The valence population of Cl in CaCl⁻ from density matrices under an energy cap

CaCl⁻ has a bond of 2.56 Å, with z pointing from Ca to Cl. Ĥ is the Coulomb Hamiltonian of 10 electrons (28 more are frozen) in 8 orbitals: 9σ² 10σ² 4π⁴ 11σ² of Hartree–Fock (RHF) in def2-TZVP, and the 3 virtual combinations closest to the ANO-RCC-MB space. Its rounded integrals define a finite-basis problem, not the continuum one. Energies are in mEh, with totals counted from E(RHF) = −1136.369 Eh. The Fock levels are 9σ −850 (91% on Cl), 10σ −284 (96% on Cl), 4π −261 (98% on Cl), 11σ −25 (99% on Ca), 5π 204 (98% on Ca) and 12σ 286 (91% on Ca). Percentages are uncertified weights of orbitals on atoms and, below, of vectors in excitations i → a of the RHF determinant (only the largest are listed).

ψ is the lowest of 328 ¹A₁ states (in C₂v), and A is the valence population of Cl, the number of electrons in its atomic orbitals. Operators are projected on these states. Atomic orbitals are the valence ANO-RCC-MB functions, projected on the active orbitals and Löwdin-orthogonalized. Enclose ⟨A⟩ in ψ by semidefinite programs over the 352 elements of the one- and two-electron density matrices, given the electron number N, the spin S and an upper bound U on the energy. Bounds are rounded outwards. Widths are taken from the printed bounds; other table entries, intermediate steps and diagnostics use unrounded values.

The one-electron matrix of A has the rounded eigenvalues 0 (×4), 1 (×4). Filling the unrounded ones from either end with 5 pairs gives A₋ = 2 ≤ A ≤ A₊ = 8. Shell by shell, RHF gives 2×0.9231 (9σ) + 2×0.9708 (10σ) + 4×0.9790 (4π) + 2×0.0155 (11σ) ≈ 7.735. Every state has ⟨O†O⟩ ≥ 0 for O ~ aa (D), a†a† (Q) and a†a (G), and ⟨O†O + OO†⟩ ≥ 0 for aaa (T1) and a†aa (T2). For O ~ a†a that keep its spin and spatial symmetry, the eigenstate ψ also obeys 8 Brillouin equations ⟨[Ĥ, O]⟩ = 0 (B) and, being the lowest, stability, ⟨[O†, [Ĥ, O]]⟩ ≥ 0 (St). So ⟨A⟩ lies between the extremes of A over all density matrices that pass these tests and have ⟨Ĥ⟩ ≤ U; no gap is needed. With U = −19.16, from full CI, verified dual solutions give these intervals, whose widths are in units of 0.00903, the distance from RHF's 7.73487 to the uncertified true 7.72584:
conditions | largest block | seconds | energy ≥ | ⟨A⟩ | width
D and occupations ≤ 2 | 16 | 0.37 | −2276 | [3.76, A₊] | 470
DQ | 16 | 0.59 | −30 | [7.38, 7.81] | 48
DQG | 24 | 1.3 | −19.69 | [7.687, 7.754] | 7.4
DQG + B | 24 | 1.3 | −19.69 | [7.708, 7.732] | 2.7
DQG + T1 + T2 | 160 | 32 | −19.177 | [7.720, 7.732] | 1.3
DQG + T1 + T2 + B | 160 | 31 | −19.177 | [7.7240, 7.7274] | 0.38

B removes 64% of the DQG width. It cannot raise the energy bound, since the relaxed set is closed under orbital rotations. T1 and T2 take the distance from that bound to U from 0.53 to 0.017, for which a square-root law predicts a width of 0.067×√(0.017/0.53) ≈ 0.012; it is 0.012. Keeping occupations between 0 and 2, DQG + B gives [7.686, 7.747] without D, [7.62, 7.74] without Q and [7.42, 7.74] without G.

On states of this N and S, with the squares O†O sorted by O's spin, the DQG certificates read, with rounded multipliers, A − 7.687 ⪰ 0.0333(U − Ĥ) + squares, whose mean in ψ includes 65% from singlet G, 23% from triplet G and 4.8% from singlet D; and 7.754 − A ⪰ 0.0292(U − Ĥ) + squares, whose mean in ψ includes 62% from singlet G, 21% from triplet G and 9.1% from singlet D. DQG's extreme one-electron density matrices (uncertified) differ most in:
element | of A | at the minimum | in ψ | at the maximum
4π–5π | 0.143 | −0.044 | −0.014 | 0.012
10σ–12σ | 0.123 | −0.029 | −0.007 | 0.012
9σ–12σ | 0.257 | −0.018 | −0.002 | 0.015
11σ–12σ | 0.03 | 0.042 | 0.048 | 0.055
The minimum has |⟨[Ĥ, O]⟩| = 31 for the rotation of 9σ into 12σ, and a violated doublet T2 condition, led by a†(11σ) a(11σ) a(5π). The maximum has |⟨[Ĥ, O]⟩| = 34 for the rotation of 9σ into 12σ, and a violated doublet T2 condition, led by a†(12σ) a(5π) a(5π).

Looser caps give these intervals, beside the extremes over genuine states under the same cap:
cap U | all ¹A₁ states (uncertified) | DQG | DQG + B | DQG + B + St
none | – | [A₋, A₊] | [2.00, 7.85] | [4.18, 7.79]
0 (RHF) | [7.50, 7.88] | [7.48, 7.89] | [7.59, 7.76] | [7.59, 7.76]
−18.9 (CISD) | [7.703, 7.748] | [7.679, 7.761] | [7.705, 7.734] | [7.705, 7.734]
−19.16 (full CI) | [7.7231, 7.7286] | [7.687, 7.754] | [7.708, 7.732] | [7.708, 7.732]

Under the RHF and CISD caps, DQG + B gives a narrower interval than perfect knowledge of which density matrices belong to states would. With no cap, B and St leave 60% of DQG's interval, and B alone 98%. The RHF value, 7.73487, is first excluded by DQG + B, and DQG + T1 + T2 + B proves that correlation in this space lowers ⟨A⟩ by 0.0074 to 0.0109. The net charge on Cl, 7 − ⟨A⟩, lies in [−0.7274, −0.7240].